Ising model on the fluorite lattice, with J₁, J₃, J₃′ and J₄

The infinite fluorite lattice has sites (0,0,0) of type A and (1,1,−1), (1,1,1) of type B, repeated with periods (2,2,0), (2,0,2) and (0,2,2), with metric R² = x² + y² + z². Each site has a spin σ = ±1, and H = Σ J σᵢσⱼ, counting each pair once, with couplings labelled by symmetry class.

class | R² | example | pairs per site
1 | 3 | (0,0,0) to (1,1,1), A–B | 8/3
3 | 8 | (−1,−1,1) to (1,1,1), B–B | 4
3′ | 8 | (0,0,0) to (2,2,0), A–A | 2
4 | 11 | (0,0,0) to (3,1,1), A–B | 8

Bound the ground-state energy per site, E₀, for (J₁, J₃, J₃′, J₄) = (−3, 2, 1, 2), (−8, −7, 9, −1), (−12, 12, −10, −3) and (12, 4, 6, 1).

With spatial averages C = ⟨σᵢσⱼ⟩, the energy per site is E = (8/3)J₁C₁ + 4J₃C₃ + 2J₃′C₃′ + 8J₄C₄. An inequality that holds in every state of a small cluster can be averaged over all the cluster's symmetry images. That makes it a linear constraint on these moments in any configuration, periodic or not. Below, a, b, c, … are the values on a cluster's sites, in order, and brackets give the classes of their pairs. Each step adds a constraint that the last optimum violates, and minimizes E again. The steps were picked from a wider search, with the final certificate known.

For (−3, 2, 1, 2), E = −8C₁ + 8C₃ + 2C₃′ + 16C₄. Term by term, E ≥ −34 at the moments (C₁, C₃, C₃′, C₄) = (1, −1, −1, −1).
On the triangle a (0,0,0), b (3,1,1), c (1,3,1) [bc in class 3; ab, ac in 4], ⟨(a+b+c)²⟩ = 3 + 2C₃ + 4C₄ ≥ 1, as the sum is odd, so L₁ = 1 + C₃ + 2C₄ ≥ 0. It was −2 at the last optimum; now linear programming gives E ≥ −18 at (1, −1, −1, 0).
On the triangle a (0,0,0), b (2,2,0), c (1,1,1) [ac, bc in 1; ab in 3′], (a+b−c)² ≥ 1 gives L₂ = 1 − 2C₁ + C₃′ ≥ 0. It was −2; now E ≥ −14 at (1, −1, 1, 0).
On (0,0,0), (−2,2,0), (1,1,1) [ac in 1; ab in 3′; bc in 4], (b+c−a)² ≥ 1 gives L₃ = 1 − C₁ − C₃′ + C₄ ≥ 0. It was −1; now E ≥ −38/3 at (2/3, −1, 1/3, 0).
On (0,0,0), (−1,−1,1), (1,1,1) [ab, ac in 1; bc in 3], (b+c−a)² ≥ 1 gives L₄ = 1 − 2C₁ + C₃ ≥ 0. It was −4/3; now E ≥ −12 at (1/2, 0, 0, −1/2).
The certificate is E + 12 = (15/2)L₁ + 3L₂ + L₃ + (1/2)L₄, in which no term is negative. From above, a search of periodic cells suggests σ = −1 only where x + y − z ≡ 0, 1, 7 mod 8 (6-site cell). Per cell 4 of 16, 12 of 24, 6 of 12 and 36 of 48 pairs are antiparallel, which matches the optimum, so E₀ = −12.
Relative to the ordering energy (a uniformly random configuration’s energy minus this one’s), 12, the gap went 183%, 50%, 17%, 5.6%, 0, and dropping one constraint reopens it to 117% (L₁), 50% (L₂), 17% (L₃) or 5.6% (L₄). For general couplings the multipliers are (2J₁ + 6J₃ + 3J₃′ + 18J₄)/6 on L₁, (3J₃′ + 6J₄ − 2J₁ − 6J₃)/3 on L₂, (6J₄ − 2J₁ − 6J₃ − 3J₃′)/3 on L₃ and (18J₃ − 2J₁ − 3J₃′ − 18J₄)/6 on L₄. Varying J₃ alone, the proof holds for 11/6 ≤ J₃ ≤ 5/2.

For (−8, −7, 9, −1), E = −(64/3)C₁ − 28C₃ + 18C₃′ − 8C₄. With L₁ to L₄, E ≥ −54 at (0, 1, −1, 1).
On (2,−2,0), (0,0,0), (3,1,1) [ab in 3′; ac, bc in 4], (a+b−c)² ≥ 1 gives L₅ = 1 + C₃′ − 2C₄ ≥ 0. It was −2; now E ≥ −46 at (0, 1, −1, 0).
On (0,0,0), (2,2,0), (2,0,2) [all pairs in class 3′], (a+b+c)² ≥ 1 gives L₆ = 1 + 3C₃′ ≥ 0. It was −2; now E ≥ −394/9 at (1/3, 1, −1/3, 1/3).
On a (0,0,0), b (2,2,0), c (−1,1,1), d (2,0,2), e (0,2,2) [ac, ce in 1; ab, ad, ae, bd, be, de in 3′; bc, cd in 4], ⟨(a+b−c+d+e)²⟩ = 5 − 4C₁ + 12C₃′ − 4C₄ ≥ 1, so L₇ = 1 − C₁ + 3C₃′ − C₄ ≥ 0. It was −2/3; now E ≥ −128/3 at (1/2, 1, 0, 1/2).
The certificate is E + 128/3 = (59/6)L₂ + (19/6)L₅ + (5/3)L₇ + 28(1 − C₃). Take σ = +1 only at (0,0,0), with periods (4,0,0), (0,4,0), (0,0,4) (12-site cell). Per cell 8 of 32, 0 of 48, 12 of 24 and 24 of 96 pairs are antiparallel, which matches the optimum, so E₀ = −128/3.
Relative to the ordering energy, 128/3, the gap went 27%, 7.8%, 2.6%, 0, and dropping one constraint reopens it to 18% (L₂), 5.9% (L₅) or 2.6% (L₇). The simpler choice of σ = +1 everywhere has moments (1, 1, 1, 1), so the certificate's nonzero term is L₇ = 2, and it lies (5/3)·2 = 10/3 above the lower bound.

For (−12, 12, −10, −3), E = −32C₁ + 48C₃ − 20C₃′ − 24C₄. With L₁ to L₇, E ≥ −92 at (0, −1, 1, 1).
On the sites of L₁, (b+c−a)² ≥ 1 gives L₈ = 1 + C₃ − 2C₄ ≥ 0. It was −2; now E ≥ −68 at (0, −1, 1, 0).
On (1,1,−1), (1,−1,1), (3,1,1) [all pairs in class 3], (a+b+c)² ≥ 1 gives L₉ = 1 + 3C₃ ≥ 0. It was −2; now E ≥ −164/3 at (1/3, −1/3, 1, 1/3).
On a (1,−1,−1), b (3,1,−1), c (0,0,0), d (3,−1,1), e (1,1,1) [ac, ce in 1; ab, ad, ae, bd, be, de in 3; bc, cd in 4], ⟨(a+b−c+d+e)²⟩ = 5 − 4C₁ + 12C₃ − 4C₄ ≥ 1, so L₁₀ = 1 − C₁ + 3C₃ − C₄ ≥ 0. It was −2/3; now E ≥ −48 at (1/2, 0, 1, 1/2).
The certificate is E + 48 = 11L₄ + 7L₈ + 10L₁₀ + 20(1 − C₃′). Take σ = −1 only at (1,1,1), (1,3,1), with periods (4,0,0), (0,4,0), (0,0,4) (12-site cell). Per cell 8 of 32, 24 of 48, 0 of 24 and 24 of 96 pairs are antiparallel, which matches the optimum, so E₀ = −48.
Relative to the ordering energy, 48, the gap went 92%, 42%, 14%, 0, and dropping one constraint reopens it to 1.2% (L₄), 12% (L₈) or 14% (L₁₀). As C₄ = 1/2 − (1/8)L₄ − (5/8)L₈ + (1/4)L₁₀, any configuration within ε of E₀ has 1/2 − (5/56)ε ≤ C₄ ≤ 1/2 + (1/40)ε.

For (12, 4, 6, 1), E = 32C₁ + 16C₃ + 12C₃′ + 8C₄. With L₁ to L₁₀, E ≥ −44 at (−1, −1/3, −1/3, −1/3).
On the sites of L₄, (a+b+c)² ≥ 1 gives L₁₁ = 1 + 2C₁ + C₃ ≥ 0. It was −4/3; now E ≥ −28 at (−1, 1, −1/3, −1).
On the sites of L₂, (a+b+c)² ≥ 1 gives L₁₂ = 1 + 2C₁ + C₃′ ≥ 0. It was −4/3; now E ≥ −68/3 at (−1/3, −1/3, −1/3, −1/3).
On the centred tetrahedron a (−1,−1,−1), b (1,1,−1), c (0,0,0), d (1,−1,1), e (−1,1,1) [ac, bc, cd, ce in 1; ab, ad, ae, bd, be, de in 3], ⟨(a+b+c+d+e)²⟩ = 5 + 8C₁ + 12C₃ ≥ 1, so L₁₃ = 1 + 2C₁ + 3C₃ ≥ 0. It was −2/3; now E ≥ −20 at (−1/2, 0, 0, −1/2).
On a (1,1,−1), b (0,0,0), c (2,2,0), d (1,−1,1), e (−1,1,1), f (1,1,1), g (2,0,2), k (0,2,2), add these lines, whose means follow the arrows:
  3(ab + bd + be) + ac + bf + cf + dg + ek + fg + fk → 16C₁
  2(ad + ae + de) → 6C₃
  2(bc + bg + bk) + cg + ck + gk → 9C₃′
  ag + ak + cd + ce + dk + eg → 6C₄
Over 2⁸ states the least sum is −7, so L₁₄ = 7 + 16C₁ + 6C₃ + 9C₃′ + 6C₄ ≥ 0. It was −4; now E ≥ −44/3 at (−1/2, 0, 0, 1/6).
The certificate is E + 44/3 = 4L₁₁ + (4/3)L₁₃ + (4/3)L₁₄. Take σ = −1 only where 3x + z ≡ 0, 2 mod 8 (12-site cell). Per cell 24 of 32, 24 of 48, 12 of 24 and 40 of 96 pairs are antiparallel, which matches the optimum, so E₀ = −44/3.
Relative to the ordering energy, 44/3, the gap went 200%, 91%, 55%, 36%, 0, and dropping one constraint reopens it to 18% (L₁₁), 6.1% (L₁₃) or 36% (L₁₄). For general couplings the multipliers are 2J₁ − 2J₃ − 3J₃′ + 6J₄ on L₁₁, 2J₃′ − 12J₄ on L₁₂, (6J₃ + 3J₃′ − 2J₁ − 14J₄)/3 on L₁₃ and 4J₄/3 on L₁₄. Varying J₃′ alone, the proof holds for 6 ≤ J₃′ ≤ 22/3.

The searches whose results were kept took 2 s.